3-state Potts model on the Kekulé-distorted honeycomb lattice, with J₁, J₂, J₃, J₄ and J₅

The infinite Kekulé-distorted honeycomb lattice has sites (0,−2), (2,−2), (−2,0), (2,0), (−2,2), (0,2), repeated with periods (7,0) and (0,7), with metric R² = x² + xy + y². Each site has one of 3 colours s, and H = Σ J δ(sᵢ, sⱼ), counting each pair once, with couplings labelled by symmetry class.

class | R² | example | pairs per site
1 | 4 | (2,0) to (0,2) | 1
2 | 9 | (2,0) to (5,0) | 1/2
3 | 12 | (−2,0) to (0,2) | 1
4 | 16 | (−2,0) to (2,0) | 1/2
5 | 19 | (5,0) to (0,2) | 2

Bound the ground-state energy per site, E₀, for (J₁, J₂, J₃, J₄, J₅) = (3, −2, 1, 1, −1), (20, 8, 5, 7, 2) and (12, 5, 9, 12, 13).

With spatial averages P = ⟨δ(sᵢ, sⱼ)⟩, the energy per site is E = J₁P₁ + (1/2)J₂P₂ + J₃P₃ + (1/2)J₄P₄ + 2J₅P₅. An inequality that holds in every state of a small cluster can be averaged over all the cluster's symmetry images. That makes it a linear constraint on these moments in any configuration, periodic or not. Below, a, b, c, … are the values on a cluster's sites, in order, and brackets give the classes of their pairs. Each step adds a constraint that the last optimum violates, and minimizes E again. The steps were picked from a wider search, with the final certificate known.

For (3, −2, 1, 1, −1), E = 3P₁ − P₂ + P₃ + (1/2)P₄ − 2P₅. Term by term, E ≥ −3 at the moments (P₁, P₂, P₃, P₄, P₅) = (0, 1, 0, 0, 1).
On the triangle a (2,−2), b (5,0), c (0,2) [ac in class 3; ab, bc in 5], weights 1, −1, 1 give ⟨Σ N²⟩ = 3 + 2P₃ − 4P₅ ≥ 1, or L₁ = 1 + P₃ − 2P₅ ≥ 0. Here N is the total weight of the sites of one colour, and 3 integers with a given sum have the least Σ N² when as equal as possible. It was −1 at the last optimum; now linear programming gives E ≥ −2 at (0, 1, 0, 0, 1/2).
On the triangle a (2,0), b (5,0), c (0,2) [ac in 1; ab in 2; bc in 5], weights 1, −1, 1 give ⟨Σ N²⟩ = 3 + 2P₁ − 2P₂ − 2P₅ ≥ 1, or L₂ = 1 + P₁ − P₂ − P₅ ≥ 0. It was −1/2; now E ≥ −3/2 at (0, 1/2, 0, 0, 1/2).
On a (2,−2), b (2,0), c (5,0), d (0,2) [ab, bd in 1; bc in 2; ad in 3; ac, cd in 5], weights 1, 1, −1, 1 give ⟨Σ N²⟩ = 4 + 4P₁ − 2P₂ + 2P₃ − 4P₅ ≥ 1+1, or L₃ = 1 + 2P₁ − P₂ + P₃ − 2P₅ ≥ 0. It was −1/2; now E ≥ −1 at (0, 1, 0, 0, 0).
The certificate is E + 1 = L₃ + P₁ + (1/2)P₄, in which no term is negative. From above, a search of periodic cells suggests colour 1 where x − y ≡ 2, 3 mod 7; otherwise colour 2 (6-site cell). Per cell 0 of 6, 0 of 3, 6 of 6, 0 of 3 and 12 of 12 pairs are alike, and the moments are (0, 0, 1, 0, 1), so E₀ = −1.
Relative to the ordering energy (a uniformly random configuration’s energy minus this one’s), 1/2 + 1 = 3/2, the gap went 133%, 67%, 33%, 0, and dropping one constraint reopens it to 33% (L₃).

For (20, 8, 5, 7, 2), E = 20P₁ + 4P₂ + 5P₃ + (7/2)P₄ + 4P₅. With L₁ to L₃, E ≥ 0 at (0, 0, 0, 0, 0).
On a (−2,0), b (2,0), c (−2,2), d (0,2) [ac, bd, cd in 1; ad, bc in 3; ab in 4], unit weights give ⟨Σ N²⟩ = 4 + 6P₁ + 4P₃ + 2P₄ ≥ 4+1+1, or L₄ = −1 + 3P₁ + 2P₃ + P₄ ≥ 0. It was −1; now E ≥ 5/2 at (0, 0, 1/2, 0, 0).
On the sites of L₃, unit weights give ⟨Σ N²⟩ = 4 + 4P₁ + 2P₂ + 2P₃ + 4P₅ ≥ 4+1+1, or L₅ = −1 + 2P₁ + P₂ + P₃ + 2P₅ ≥ 0. It was −1/2; now E ≥ 7/2 at (0, 0, 1/2, 0, 1/4).
On a (0,−2), b (−2,0), c (2,0), d (−2,2), e (0,2), with [ab] for δ(a, b), add these lines, whose means follow the arrows:
  2([ab] + [bd] + [ce] + [de]) → 8P₁
  2[be] + [ac] + [ad] + [cd] → 5P₃
  2([ae] + [bc]) → 4P₄
Over 3⁵ states the least sum is 3, so L₆ = −3 + 8P₁ + 5P₃ + 4P₄ ≥ 0. It was −1/2; now E ≥ 19/5 at (0, 0, 3/5, 0, 1/5).
On the regular hexagon a (0,−2), b (2,−2), c (−2,0), d (2,0), e (−2,2), f (0,2), add:
  2([ab] + [ac] + [bd] + [ce] + [df] + [ef]) → 12P₁
  [ad] + [ae] + [bc] + [bf] + [cf] + [de] → 6P₃
  2([af] + [be] + [cd]) → 6P₄
Over 3⁶ states the least sum is 4, so L₇ = −2 + 6P₁ + 3P₃ + 3P₄ ≥ 0. It was −1/5; now E ≥ 4 at (0, 0, 2/3, 0, 1/6).
The certificate is E − 4 = 2L₅ + L₇ + 10P₁ + 2P₂ + (1/2)P₄. Take colour 1 where 3x + y ≡ 1, 6, 9, 11, 16, 24, 26, 27 mod 28; colour 2 for 2, 3, 4, 8, 13, 17, 18, 19; otherwise colour 3 (24-site cell). Per cell 0 of 24, 0 of 12, 16 of 24, 0 of 12 and 8 of 48 pairs are alike, which matches the optimum, so E₀ = 4.
Relative to the ordering energy, 73/6 − 4 = 49/6, the gap went 49%, 18%, 6.1%, 2.4%, 0, and dropping one constraint reopens it to 14% (L₅) or 2.4% (L₇). For general couplings the multipliers are J₅ on L₅, (J₃ − J₅)/3 on L₇, J₁ − 2J₃ on P₁, (J₂ − 2J₅)/2 on P₂ and (J₄ + 2J₅ − 2J₃)/2 on P₄. Varying J₂ alone, the proof holds for J₂ ≥ 4.

For (12, 5, 9, 12, 13), E = 12P₁ + (5/2)P₂ + 9P₃ + 6P₄ + 26P₅. With L₁ to L₇, E ≥ 41/8 at (3/8, 1/4, 0, 0, 0).
On the rectangle a (0,−2), b (−2,0), c (2,0), d (0,2) [ab, cd in 1; ac, bd in 3; ad, bc in 4], unit weights give ⟨Σ N²⟩ = 4 + 4P₁ + 4P₃ + 4P₄ ≥ 4+1+1, or L₈ = −1 + 2P₁ + 2P₃ + 2P₄ ≥ 0. It was −1/4; now E ≥ 23/4 at (1/4, 1/2, 0, 1/4, 0).
On a (0,−2), b (−2,0), c (2,0), d (−2,2), e (0,2) [ab, bd, ce, de in 1; ac, ad, be, cd in 3; ae, bc in 4], unit weights give ⟨Σ N²⟩ = 5 + 8P₁ + 8P₃ + 4P₄ ≥ 4+4+1, or L₉ = −1 + 2P₁ + 2P₃ + P₄ ≥ 0. It was −1/4; now E ≥ 35/6 at (1/6, 1/3, 1/3, 0, 0).
On a (2,−2), b (2,0), c (5,0), d (−2,2), e (0,2), f (5,2), g (0,5), add:
  [ab] + [be] + [cf] + [de] → 4P₁
  [bc] → P₂
  [ae] + [bd] → 2P₃
  [ad] → P₄
  [ac] + [bf] + [bg] + [ce] + [dg] + [fg] → 6P₅
Over 3⁷ states the least sum is 2, so L₁₀ = −2 + 4P₁ + P₂ + 2P₃ + P₄ + 6P₅ ≥ 0. It was −1/3; now E ≥ 6 at (1/2, 0, 0, 0, 0).
The certificate is E − 6 = 2L₅ + 3L₉ + (1/2)L₁₀ + (5/2)P₄ + 19P₅. Take colour 1 where 2x − y ≡ 1, 5 mod 7; colour 2 for 4, 6; otherwise colour 3 (6-site cell). Per cell 3 of 6, 0 of 3, 0 of 6, 0 of 3 and 0 of 12 pairs are alike, which matches the optimum, so E₀ = 6.
Relative to the ordering energy, 37/2 − 6 = 25/2, the gap went 7.0%, 2.0%, 1.3%, 0, and dropping one constraint reopens it to 1.3% (L₁₀). Dropping just L₅ or L₉ costs nothing. As P₁ = 1/2 − L₅ − (1/2)L₉ + L₁₀ − (1/2)P₄ − 4P₅, any configuration within ε of E₀ has 1/2 − (1/2)ε ≤ P₁ ≤ 1/2 + 2ε.

The searches whose results were kept took 0.4 s.